A one-dimensional cluster A₂B₂C with contact forces

The real line holds two bosons A of mass 2, two bosons B of mass 9 and one particle C of mass 9. H = Σpᵢ²/2mᵢ + Σgᵢⱼδ(xᵢ − xⱼ) over ten pairs (ħ = 1), where g(AA) = 1, g(AB) = −2, g(AC) = −2, g(BB) = −2 and g(BC) = −1. Is A₂B₂C stable, and where is the bottom E of its spectrum?

Decimal bounds, including those on the margin of stability, are rounded outwards (lower ones down, upper ones up). Percentages come from the printed bounds.

A pair of reduced mass μ has the cusp exp(−κ|x|), with κ = −μg: κ(AA) = −1 × 1 = −1, κ(AB) = 2 × 18/11 = 36/11, κ(AC) = 2 × 18/11 = 36/11, κ(BB) = 2 × 9/2 = 9 and κ(BC) = 1 × 9/2 = 9/2. So AB is bound at −½ × 36/11 × 2 = −36/11, AC is bound at −½ × 36/11 × 2 = −36/11, B₂ is bound at −½ × 9 × 2 = −9 and BC is bound at −½ × 9/2 × 1 = −9/4.

Hall–Post: the internal kinetic energy is the sum of the pairs' relative ones with weights (mᵢ + mⱼ)/31, and each weight divides that pair's energy. Dropping the AA repulsion leaves E ≥ −4 × (36/11)/(11/31) − 2 × (36/11)/(11/31) − 9/(18/31) − 2 × (9/4)/(18/31) = −38037/484 ≥ −78.5889.

Barta: E is at least the least Hψ/ψ of any positive ψ. The product ψ of the ten cusps cancels every δ, and decays in each gap at the rate a = Σκ of the pairs spanning it. With vᵢ = −∂ᵢ ln ψ/mᵢ, the 16 orderings up to reflection have
ordering | a | v | Hψ/ψ = −Σ½mv² | probability
AABBC | 97/11, 216/11, 585/22, 171/11 | −97/22, −119/22, −17/22, 27/22, 19/11 | −34649/484 | 0.0729
AABCB | 97/11, 216/11, 585/22, 441/22 | −97/22, −119/22, −17/22, 8/11, 49/22 | −36827/484 | 0.0566
AACBB | 97/11, 216/11, 243/11, 441/22 | −97/22, −119/22, −3/11, 5/22, 49/22 | −34649/484 | 0.0681
ABABC | 97/11, 491/22, 585/22, 171/11 | −97/22, −3/2, −47/22, 27/22, 19/11 | −26297/484 | 0.0642
ABACB | 97/11, 491/22, 585/22, 441/22 | −97/22, −3/2, −47/22, 8/11, 49/22 | −28475/484 | 0.0498
ABBAC | 97/11, 491/22, 196/11, 171/11 | −97/22, −3/2, 1/2, 25/22, 19/11 | −21977/484 | 0.0958
ABBCA | 97/11, 491/22, 196/11, 97/11 | −97/22, −3/2, 1/2, 1, 97/22 | −26441/484 | 0.1688
ABCAB | 97/11, 491/22, 491/22, 441/22 | −97/22, −3/2, 0, 25/22, 49/22 | −25739/484 | 0.0593
ABCBA | 97/11, 491/22, 491/22, 97/11 | −97/22, −3/2, 0, 3/2, 97/22 | −28619/484 | 0.0674
ACABB | 97/11, 196/11, 243/11, 441/22 | −97/22, −1, −47/22, 5/22, 49/22 | −24713/484 | 0.0750
ACBAB | 97/11, 196/11, 491/22, 441/22 | −97/22, −1, −1/2, 25/22, 49/22 | −23561/484 | 0.0743
BAABC | 441/22, 491/22, 585/22, 171/11 | −49/22, −25/22, −47/22, 27/22, 19/11 | −23417/484 | 0.0282
BAACB | 441/22, 491/22, 585/22, 441/22 | −49/22, −25/22, −47/22, 8/11, 49/22 | −25595/484 | 0.0219
BABAC | 441/22, 491/22, 196/11, 171/11 | −49/22, −25/22, 1/2, 25/22, 19/11 | −19097/484 | 0.0421
BACAB | 441/22, 491/22, 491/22, 441/22 | −49/22, −25/22, 0, 25/22, 49/22 | −22859/484 | 0.0130
BBAAC | 441/22, 243/11, 196/11, 171/11 | −49/22, −5/22, 47/22, 25/22, 19/11 | −20249/484 | 0.0426
The least value, in AABCB, proves E ≥ −36827/484 ≥ −76.0889. The probabilities go as 1/Πa, halved for ABCBA and BACAB with no separate mirror image, and averaging with their unrounded values gives E ≤ −55.5548.

The v need not be a gradient. Squaring ∂ᵢ + mᵢvᵢ proves E ≥ −max Σ½mv² whenever the separation speeds of two neighbours, before and after their exchange, add up to at least −2g: −2 for AA, 4 for AB, 4 for AC, 4 for BB and 2 for BC. The optimum rounds to this, with v reversed and negated in mirror images.
ordering | v | Σ½mv²
AABBC | −3.63, −4.63, −0.92, 1.08, 1.69 | 56.52385
AABCB | −3.61, −4.61, −0.78, 0.6, 1.99 | 56.46245
AACBB | −3.63, −4.63, −0.47, 0.15, 2.15 | 56.51035
ABABC | −4.17, −1.81, −1.52, 1.19, 1.87 | 56.55025
ABACB | −4.16, −1.71, −1.54, 0.82, 2.14 | 56.46965
ABBAC | −4.35, −1.76, 0.24, 1.53, 2.16 | 56.457
ABBCA | −4.47, −1.54, 0.46, 1.07, 4.44 | 56.47095
ABCAB | −4.27, −1.53, −0.22, 1.42, 2.39 | 56.7056
ABCBA | −4.42, −1.39, 0, 1.39, 4.42 | 56.4617
ACABB | −4.2, −1.47, −1.63, 0.39, 2.39 | 56.40985
ACBAB | −4.28, −1.26, −0.57, 1.41, 2.48 | 56.58955
BAABC | −2.53, −0.89, −1.89, 1.2, 1.94 | 56.58445
BAACB | −2.46, −0.91, −1.91, 0.91, 2.17 | 56.6249
BABAC | −2.6, −1.19, 0.34, 1.25, 2.23 | 56.29685
BACAB | −2.44, −1.18, 0, 1.18, 2.44 | 56.3672
BBAAC | −2.47, −0.47, 2, 1, 2.27 | 56.63615
In ABBCA, for instance, AB has 2.93 + 1.07 = 4 with BABCA, BB has 2 × 2 = 4, BC has 0.61 + 1.39 = 2 with ABCBA and CA has 3.37 + 0.63 = 4 with ABBAC. Hence E ≥ −56.7056.

For an upper bound, let the rate in a gap depend freely on the two groups that it separates: a = 8.5 for A–AB₂C, 20.6 for B–A₂BC, 17.1 for C–A₂B₂, 18 for A₂–B₂C, 23.1 for AB–ABC, 19.5 for AC–AB₂, 23 for B₂–A₂C and 26.5 for BC–A₂B.
ordering | probability | v | Σ½mv² | contacts Σga
AABBC | 0.0805 | −4.25, −4.75, −17/18, 47/45, 1.9 | 65.79 | 8.5 − 36 − 53 − 17.1 = −97.6
AABCB | 0.0668 | −4.25, −4.75, −17/18, 59/90, 103/45 | 70.15 | 8.5 − 36 − 26.5 − 20.6 = −74.6
AACBB | 0.0770 | −4.25, −4.75, −5/9, 4/15, 103/45 | 65.91 | 8.5 − 36 − 23 − 41.2 = −91.7
ABABC | 0.0627 | −4.25, −73/45, −1.7, 47/45, 1.9 | 53.95 | −17 − 46.2 − 53 − 17.1 = −133.3
ABACB | 0.0521 | −4.25, −73/45, −1.7, 59/90, 103/45 | 58.30 | −17 − 46.2 − 53 − 20.6 = −136.8
ABBAC | 0.0852 | −4.25, −73/45, 0.4, 1.2, 1.9 | 48.31 | −17 − 46.2 − 39 − 34.2 = −136.4
ABBCA | 0.1715 | −4.25, −73/45, 0.4, 11/9, 4.25 | 55.41 | −17 − 46.2 − 19.5 − 17 = −99.7
ABCAB | 0.0597 | −4.25, −73/45, 0, 1.25, 103/45 | 55.04 | −17 − 23.1 − 46.2 − 41.2 = −127.5
ABCBA | 0.0724 | −4.25, −73/45, 0, 73/45, 4.25 | 59.81 | −17 − 23.1 − 23.1 − 17 = −80.2
ACABB | 0.0711 | −4.25, −11/9, −1.75, 4/15, 103/45 | 51.74 | −17 − 39 − 46 − 41.2 = −143.2
ACBAB | 0.0708 | −4.25, −11/9, −0.4, 1.25, 103/45 | 50.64 | −17 − 19.5 − 46.2 − 41.2 = −123.9
BAABC | 0.0259 | −103/45, −1.25, −1.7, 47/45, 1.9 | 49.18 | −41.2 + 23.1 − 53 − 17.1 = −88.2
BAACB | 0.0215 | −103/45, −1.25, −1.7, 59/90, 103/45 | 53.54 | −41.2 + 23.1 − 53 − 20.6 = −91.7
BABAC | 0.0352 | −103/45, −1.25, 0.4, 1.2, 1.9 | 43.54 | −41.2 − 46.2 − 39 − 34.2 = −160.6
BACAB | 0.0123 | −103/45, −1.25, 0, 1.25, 103/45 | 50.28 | −41.2 − 46.2 − 46.2 − 41.2 = −174.8
BBAAC | 0.0353 | −103/45, −4/15, 1.75, 1.2, 1.9 | 44.64 | −41.2 − 46 + 19.5 − 34.2 = −101.9
The unrounded entries give E ≤ −56.0058, and sums of 3, 8 and 24 such functions, with identical particles told apart and then symmetrized, give −56.0550, −56.1384 and −56.1890 (3.1 s).

Against E ≤ −56.1890, relative gaps are 40% for Hall–Post, 35% for Barta and 0.56% for the unrounded v, whose bound is −56.5037 (50 ms). Dropping the AA repulsion lowers that to −60.382. Uncertified, the optimum's multipliers (and the trial state) give probability 0.167 (0.167) to ABBCA, 0.093 (0.085) to AABBC and 0.077 (0.084) to ABBAC, the trial state's three likeliest orderings, while ⟨δ⟩ is 3.56 (3.62) for AA, 6.28 (6.20) for AB, 6.12 (6.03) for AC, 11.79 (11.83) for BB and 9.15 (9.29) for BC.

The same bound on the fragments gives thresholds of at least −38.2276 for A + AB₂C, at least −28.6760 for C + A₂B₂, at least −23.3405 for AC + AB₂, at least −20.1865 for B + A₂BC, at least −16.9485 for A₂ + B₂C, at least −15.5229 for AB + ABC, at least −14.3295 for B₂ + A₂C and at least −7.5795 for BC + A₂B. So A₂B₂C is stable, by at least 17.9614, or about 32% of |E|.